Temple and Schur bounds for Cu₄ as a cubane

All 4 sites are Cu²⁺ (s = 1/2). H = Σ J Sᵢ·Sⱼ over 6 bonds (model values, cm⁻¹):
J = 34 on 1–3
J = 25 on 3–4
J = −20 on 1–2, 2–3, 2–4
J = 10 on 1–4
Bound E(S), the lowest energy of total spin S, and find the ground state's spin.

Bounds are rounded outwards (lower ones down, upper ones up), and the squared elements w and the terms of Schur's sum are rounded up. Errors and differences come from the printed numbers.

With S(…) summing spins, H is H₀ = 10 S₁·S₄ + 25 S(1,4)·S₃ − 20 S(1,3,4)·S₂ plus V = 9 S₁·S₃. If S(1,4) and S(1,3,4) have spins a and b, H₀ has Kambe's levels ε = −7.5 a(a+1) + 22.5 b(b+1) − 10 S(S+1) − 9.375. Also 9 S₁·S₃ ≥ −9×(1/2)×(1/2 + 1) = −6.75.

By Weyl, a sector's nth level is at least its nth ε − 6.75; ρ is this bound for n = 2. Its first Kambe state has ⟨H⟩ = η ≥ E, where each bond of V adds J × projection factors × the dot product of the groups it joins. V's squared elements w to other states follow from 6j symbols, and only nonzero ones are listed. Temple gives E ≥ η − Σw/(ρ − η) if η < ρ. The Schur complement gives E ≥ L if L < ρ and Σ w/(ε − 6.75 − L) ≤ η − L.

S = 1, 3 multiplets: (a, b) = (1, 1/2) at ε = −27.5, (0, 1/2) at −12.5, (1, 3/2) at 40.
  η = −27.5 + 9×(1/2)×(−1) = −32, and ρ = −19.25.
  To (0, 1/2) at −12.5: w = 9²×3/16 < 15.19
  Temple: E ≥ −32 − 15.19/12.75 ≥ −33.192.
  Schur: L = −33.097 works, as 15.19/13.847 ≤ 1.097 ≤ 1.097.

S = 0, 2 multiplets: (a, b) = (1, 1/2) at ε = −7.5, (0, 1/2) at 7.5.
  η = −7.5 + 9×(1/2)×(−1) = −12, and ρ = 0.75.
  To (0, 1/2) at 7.5: w = 9²×3/16 < 15.19
  Temple: E ≥ −12 − 15.19/12.75 ≥ −13.192.
  Schur: L = −13.097 works, as 15.19/13.847 ≤ 1.097 ≤ 1.097.

Diagonalization certifies −32.75001 ≤ E(1) ≤ −32.74999. Errors from that upper end, relative to η − E ≈ −32 + 32.74999 = 0.74999, with Schur and Ritz keeping the lowest Kambe states exactly:
  Weyl: ≥ −34.25 (200%)
  Temple: ≥ −33.192 (59%)
  1 state: ≥ −33.097 (46%), ≤ −32 (100%)
  2 states: ≥ −32.75001 (<0.01%), ≤ −32.74999 (<0.01%)
Second-order perturbation theory, −32 − 15.19/15 ≈ −33.013, is too low by 35% of η − E.

For other spins Weyl gives E(2) ≥ −6.75 from (1, 3/2). So S = 1 is lowest, by between −13.097 + 32.74999 = 19.65299 and −12 + 32.75001 = 20.75001 cm⁻¹.